Order of two Bloch levels at Γ in a tetragonal lattice with space group P4₂

A particle in the infinite continuum has H = −∇² + V, with

V = 0.1 C₁ − 0.2 C₂ − 0.2 C₃ + 0.2 C₄
C₁ = cos x + cos y
C₂ = cos x cos z − cos y cos z
C₃ = cos x sin z − cos y sin z
C₄ = sin x sin y cos z

The coordinates are the phases bᵢ·r of the cell's reciprocal basis, so ∇² = ∂x² + ∂y² + 1.5∂z², with energies in units of ħ²b₁²/2m. Reciprocal vectors G = (h, j, l) have integer entries, and |G|² = h² + j² + 1.5l².

At Bloch vector k = (0, 0, 0), sector A is odd under (x, y, z) → (−y, x, z + π). Sector B is even under (−y, x, z + π). Bound their lowest levels, E_A and E_B, and Δ = E_B − E_A.

Bounds are rounded outwards (lower ones down, upper ones up), and each term in a sum's upper bound is rounded up. Percentages, and bounds on Δ for this V, come from the printed numbers.

Term by term V ≥ −(0.1×2 + 0.2×2 + 0.2×2 + 0.2×1) = −1.2, and subdividing the cell proves V ≥ v = −0.566.

Sector A has symmetrized waves of kinetic energy 1, 1.5, 1.5, …, of which ten are needed.

function | kinetic energy t | mean square
f₁ = cos x − cos y | 1 | 1
f₂ = cos z | 1.5 | 1/2
f₃ = sin z | 1.5 | 1/2
f₄ = cos x cos y cos z | 3.5 | 1/8
f₅ = cos x cos y sin z | 3.5 | 1/8
f₆ = cos 2x − cos 2y | 4 | 1
f₇ = cos 2x cos z + cos 2y cos z | 5.5 | 1/2
f₈ = cos 2x sin z + cos 2y sin z | 5.5 | 1/2
f₉ = cos(2x + y) cos z + cos(x − 2y) cos z | 6.5 | 1/2
f₁₀ = cos(2x − y) cos z + cos(x + 2y) cos z | 6.5 | 1/2

C₁f₁ = (1/2) f₆
C₂f₁ = f₂ − 2 f₄ + (1/2) f₇
C₃f₁ = f₃ − 2 f₅ + (1/2) f₈
C₄f₁ = −(1/4) f₉ + (1/4) f₁₀
Vf₁ = −0.2 f₂ − 0.2 f₃ + 0.4 f₄ + 0.4 f₅ + 0.05 f₆ − 0.1 f₇ − 0.1 f₈ − 0.05 f₉ + 0.05 f₁₀

So f₁ has energy θ = 1, and squared couplings (after normalization) w₂ = 0.2²/2 = 0.02, w₃ = 0.2²/2 = 0.02, w₄ = 0.4²/8 = 0.02, w₅ = 0.4²/8 = 0.02, w₆ = 0.05² = 0.0025, w₇ = 0.1²/2 = 0.005, w₈ = 0.1²/2 = 0.005, w₉ = 0.05²/2 = 0.00125 and w₁₀ = 0.05²/2 = 0.00125. W = V − v is nonnegative with mean 0.566 in f₁, so Cauchy–Schwarz gives W ≥ |Wf₁⟩⟨Wf₁|/⟨f₁, Wf₁⟩ (Aronszajn). This rank-one term lifts the lowest level of −∇² + v from 0.434 to at least E, for any E between that and the next level, 0.934, at which Σ w/(t + v − E) ≤ 0.566²/(E − 0.434) − 0.566. At E = 0.79 the left side is 0.04/0.144 + 0.04/2.144 + 0.0025/2.644 + 0.01/4.144 + 0.0025/5.144 ≤ 0.278 + 0.019 + 0.001 + 0.003 + 0.001 = 0.302 and the right is at least 0.333, so E_A ≥ 0.79. V averages 0 in f₂, so f₁ + u f₂ has energy (1 − 0.2 u + 0.75 u²)/(1 + 0.5 u²), and u = 0.37 gives E_A ≤ 0.97.

Sector B starts at t = 0, 1, 2, …, of which five are needed.

function | t | mean square
g₁ = 1 | 0 | 1
g₂ = cos x + cos y | 1 | 1
g₃ = cos x cos z − cos y cos z | 2.5 | 1/2
g₄ = cos x sin z − cos y sin z | 2.5 | 1/2
g₅ = sin x sin y cos z | 3.5 | 1/8

C₁g₁ = g₂
C₂g₁ = g₃
C₃g₁ = g₄
C₄g₁ = g₅
Vg₁ = 0.1 g₂ − 0.2 g₃ − 0.2 g₄ + 0.2 g₅

Here θ = 0, and w₂ = 0.1² = 0.01, w₃ = 0.2²/2 = 0.02, w₄ = 0.2²/2 = 0.02 and w₅ = 0.2²/8 = 0.005. Now W has mean 0.566, and E = −0.041 lies between −0.566 and 0.434. The sum is 0.01/0.475 + 0.04/1.975 + 0.005/2.975 ≤ 0.0211 + 0.0203 + 0.0017 = 0.0431, against 0.566²/0.525 − 0.566 ≥ 0.0442, so E_B ≥ −0.041. V averages 0 in g₂, so g₁ + u g₂ has energy (0.2 u + u²)/(1 + u²), and u = −0.099 gives E_B ≤ −0.009.

So far −1.011 ≤ Δ ≤ −0.799, which already puts B lower. Now let P project on a sector's n functions of least kinetic energy, listed above or not. Ritz's upper bound ignores the rest. Schur's lower bound keeps the couplings to them, but lowers V to −0.566 among them. Aronszajn's lowers W = V + 0.566 ≥ 0 to WP(PWP)⁻¹PW, and also bounds the second level, which Temple's inequality needs.

sector | n | Ritz (upper) | Schur | Aronszajn | Temple | (upper − best lower)/splitting | time
A | 1 | 1.00 | 0.75 | 0.79 | no bound | 22% | 4 ms
A | 3 | 0.930 | 0.906 | 0.907 | 0.817 | 2.5% | 4 ms
A | 8 | 0.9154 | 0.9110 | 0.9111 | 0.8848 | 0.46% | 5 ms
A | 19 | 0.911655 | 0.911600 | 0.911601 | 0.910965 | 0.0058% | 6 ms
A | 43 | 0.9116058 | 0.9116046 | 0.9116046 | 0.9115804 | 0.00013% | 9 ms
B | 1 | 0.000 | −0.043 | −0.040 | −0.118 | 4.3% | 4 ms
B | 3 | −0.009 | −0.032 | −0.031 | −0.055 | 2.3% | 4 ms
B | 7 | −0.02700 | −0.02714 | −0.02714 | −0.02767 | 0.015% | 4 ms
B | 18 | −0.027098 | −0.027122 | −0.027122 | −0.027277 | 0.0026% | 5 ms
B | 40 | −0.02711991 | −0.02711997 | −0.02711997 | −0.02712055 | 6.4×10⁻⁶% | 8 ms

Hence −0.93872577 ≤ Δ ≤ −0.93872451, and B is lower. Among all the levels at this k (uncertified), E_A is band 2 and E_B is band 1.

First-order perturbation theory gives Δ = −1. Second order gives 1 − 0.04/0.5 − 0.04/2.5 − 0.0025/3 − 0.01/4.5 − 0.0025/5.5 ≈ 0.90049 for A, which is provably too low, by about 1.2% of |Δ|. For B it gives 0 − 0.01/1 − 0.04/2.5 − 0.005/3.5 ≈ −0.02743, which is provably too low, by about 0.033% of |Δ|.

By Hellmann–Feynman, ⟨C⟩ is a level's slope in that term's amplitude. Every term has mean 0 in f₁ and g₁. The means in the converged states are uncertified, and the last column is proved.

term | mean in state A | in state B | Δ without the term
C₁ | −0.02 | −0.19 | [−0.931, −0.930]
C₂ | 0.39 | 0.08 | [−0.972, −0.971]
C₃ | 0.39 | 0.08 | [−0.972, −0.971]
C₄ | −0.01 | −0.01 | [−0.938, −0.937]